The one-electron bond of charges 0.9 and 0.36, over all distances

In atomic units and in the continuum, h = −∇²/2 − 0.9/r₁ − 0.36/r₂ has the ground-state energy ε when its centres are fixed R apart. Bound E, the least value of ε + 0.324/R.

Final and intermediate bounds are rounded outwards (lower ones down, upper ones up), with their coefficients and those of P rounded in the safe direction. The gap comes from the printed bounds.

1. Local energies at a few distances. Put ξ = (r₁ + r₂)/R, η = (r₂ − r₁)/R, x = (1 − η)/2 and ψ = (ξ + c)^σ·e^(βη − pξ)P(x), with σ = 1.26R/(2p) − 1. Then hψ/ψ + 2p²/R² = (GP/P − f)/(2r₁r₂), where y = 1/(ξ + c),
f = σ[2pc + σ + 1 − 2(p(c² − 1) + cσ)y + (σ − 1)(c² − 1)y²] and GP = x(1 − x)(4(p² − β²)P + 4βP′ − P″) + (1 − 2x)((2β − 0.54R)P − P′).
By Barta's inequality, P > 0 and GP ≥ P·max f prove that h is at least −2p²/R². P comes from the power series, and a polynomial is nonnegative on [0, 1] if its coefficients' running sums are.
R = 1.3, p = 0.746: σ = 1.638/1.492 − 1 ≈ 0.097855, and c = 0.95 gives f ≤ 0.2462 − 0.0039y + 0.0087y² ≤ 0.2465 for 0 < y ≤ 1/1.95. With β = 0.4, P = 1 − 0.15x + 0.21x² + 0.04x³ has GP − 0.2465P = 0.0015 + 0.032339x − 0.0137586x² + 0.52388304x³ − 0.46947088x⁴ − 0.06344256x⁵ ≥ 0. So R²ε ≥ −1.113032.
R = 1.8, p = 0.987: σ = 2.268/1.974 − 1 ≈ 0.14894, and c = 0.94 gives f ≤ 0.4475 − 0.0074y + 0.0148y² ≤ 0.4477 for 0 < y ≤ 1/1.94. With β = 0.4, P = 1 − 0.62x + 0.438x² − 0.082x³ + 0.054x⁴ has GP − 0.4477P = 0.0003 + 0.00089x − 0.00092372x² + 0.003850608x³ + 0.06405668x⁴ + 0.115883936x⁵ − 0.175860504x⁶ ≥ 0. So R²ε ≥ −1.948338.
R = 2.7, p = 1.42: σ = 3.402/2.84 − 1 ≈ 0.19789, and c = 0.9 gives f ≤ 0.743 + 0.037y + 0.031y² ≤ 0.772 for 0 < y ≤ 1/1.9. With β = 0.8, P = 1 − 0.63x + 0.58x² + 0.17x⁴ has GP − 0.772P = 0.0225x + 0.047392x² + 0.065056x³ + 2.275652x⁴ − 1.288328x⁵ − 0.935952x⁶ ≥ 0. So R²ε ≥ −4.0328.
R = 4.1, p = 2.06: σ = 5.166/4.12 − 1 ≈ 0.25388, and c = 0.9 gives f ≤ 1.260 + 0.083y + 0.036y² ≤ 1.314 for 0 < y ≤ 1/1.9. With β = 1.4, P = 1 − 0.73x + 0.73x² + 0.13x³ + 0.49x⁴ has GP − 1.314P = 0.002 + 0.02584x − 0.004392x² + 0.114024x³ + 12.60228x⁴ − 8.261896x⁵ − 4.475856x⁶ ≥ 0. So R²ε ≥ −8.4872.
R = 6.4, p = 3.09: σ = 8.064/6.18 − 1 ≈ 0.30485, and c = 0.95 gives f ≤ 2.188 + 0.008y + 0.021y² ≤ 2.198 for 0 < y ≤ 1/1.95. With β = 2.4, P = 1 − 0.86x + 0.8x² + 0.2x³ + 0.98x⁴ + 1.64x⁵ has GP − 2.198P = 0.006 + 0.02284x + 0.061016x² − 0.048216x³ + 0.00604x⁴ + 98.072072x⁵ − 73.127736x⁶ − 24.849936x⁷ ≥ 0. So R²ε ≥ −19.0962.
R = 10, p = 4.7: σ = 12.6/9.4 − 1 ≈ 0.34043, and c = 0.966 gives f ≤ 3.548 − 0.009y + 0.016y² ≤ 3.548 for 0 < y ≤ 1/1.966. With β = 4, P = 1 − 0.95x + 0.74x² + 0.85x⁴ + 2.1x⁵ + 5.3x⁶ + 11.7x⁷ has GP − 3.548P = 0.002 + 0.0006x + 0.05648x² + 0.0404x³ + 0.0678x⁴ + 0.0952x⁵ + 4.6056x⁶ + 1496.1004x⁷ − 1215.336x⁸ − 285.012x⁹ ≥ 0. So R²ε ≥ −44.18.

2. Between them. R²ε is concave, since in units of R the operator R²h is linear in R. So it lies above its chords, and for U = ε + 0.324/R:
R ≤ 0.93: the united atom gives R²ε ≥ −0.7938R², and U ≥ −0.4455.
0.93 to 1.3: R²ε ≥ 0.3854 − 1.1527R, so U ≥ 0.3854/R² − 0.8287/R ≥ −0.4455, with the minimum at R ≈ 0.930.
1.3 to 1.8: R²ε ≥ 1.0588 − 1.6707R, so U ≥ 1.0588/R² − 1.3467/R ≥ −0.4283, with the minimum at R ≈ 1.57.
1.8 to 2.7: R²ε ≥ 2.2206 − 2.3161R, so U ≥ 2.2206/R² − 1.9921/R ≥ −0.4468, with the minimum at R ≈ 2.23.
2.7 to 4.1: R²ε ≥ 4.5580 − 3.1818R, so U ≥ 4.5580/R² − 2.8578/R ≥ −0.4480, with the minimum at R ≈ 3.19.
4.1 to 6.4: R²ε ≥ 10.4248 − 4.6127R, so U ≥ 10.4248/R² − 4.2887/R ≥ −0.4411, with the minimum at R ≈ 4.86.
6.4 to 10: R²ε ≥ 25.4977 − 6.9678R, so U ≥ 25.4977/R² − 6.6438/R ≥ −0.4328, with the minimum at R ≈ 7.68.
R ≥ 10: ε rises with R (Lieb and Simon), so U ≥ −44.18/10² = −0.4418.
The least of these gives E ≥ −0.448.

3. A trial state at R = 2.3. Take e^(−1.15ξ)Y with Y = 1 + 0.8η + 0.4η². The volume element is (ξ² − η²)dξ dη. So for charges Z₁ and Z₂ and a decay rate w in ξ, ⟨h⟩ = 2⟨w²(ξ² − 1) + (1 − η²)Y′²/Y² − R(Z₁ + Z₂)ξ − R(Z₁ − Z₂)η⟩/(R²⟨ξ² − η²⟩), with separate averages over ξ and η. The weight e^(−2.3ξ) on ξ > 1 gives ⟨ξ⟩ = 33/23 and ⟨ξ²⟩ = 1189/529. Also
Y² = 1 + 1.6η + 1.44η² + 0.64η³ + 0.16η⁴ and (1 − η²)Y′² = 0.64 + 1.28η − 1.28η³ − 0.64η⁴.
The weight Y² has mean 1.512 on |η| < 1, and gives ⟨η⟩ = 248/567, ⟨η²⟩ = 1691/3969 and ⟨(1 − η²)Y′²/Y²⟩ = 64/189. So
⟨h⟩ ≈ 2(1.15²·1.2476 + 0.33862 − 2.898·1.4348 − 1.242·0.43739)/(2.3²(2.2476 − 0.42605)), and ⟨h⟩ ≤ −0.5630. Hence E ≤ −0.5630 + 0.324/2.3 ≤ −0.4221.

Result: −0.448 ≤ E ≤ −0.4221. The gap is 151% of the trial state's bond energy, 0.0171. Numerical separation gives −0.4232 (uncertified), 0.0248 above the lower bound and 0.0011 below the upper. Against the separated limit −0.405, the bond is worth between 0.0171 and 0.043. The weakest stretch starts at R = 2.7.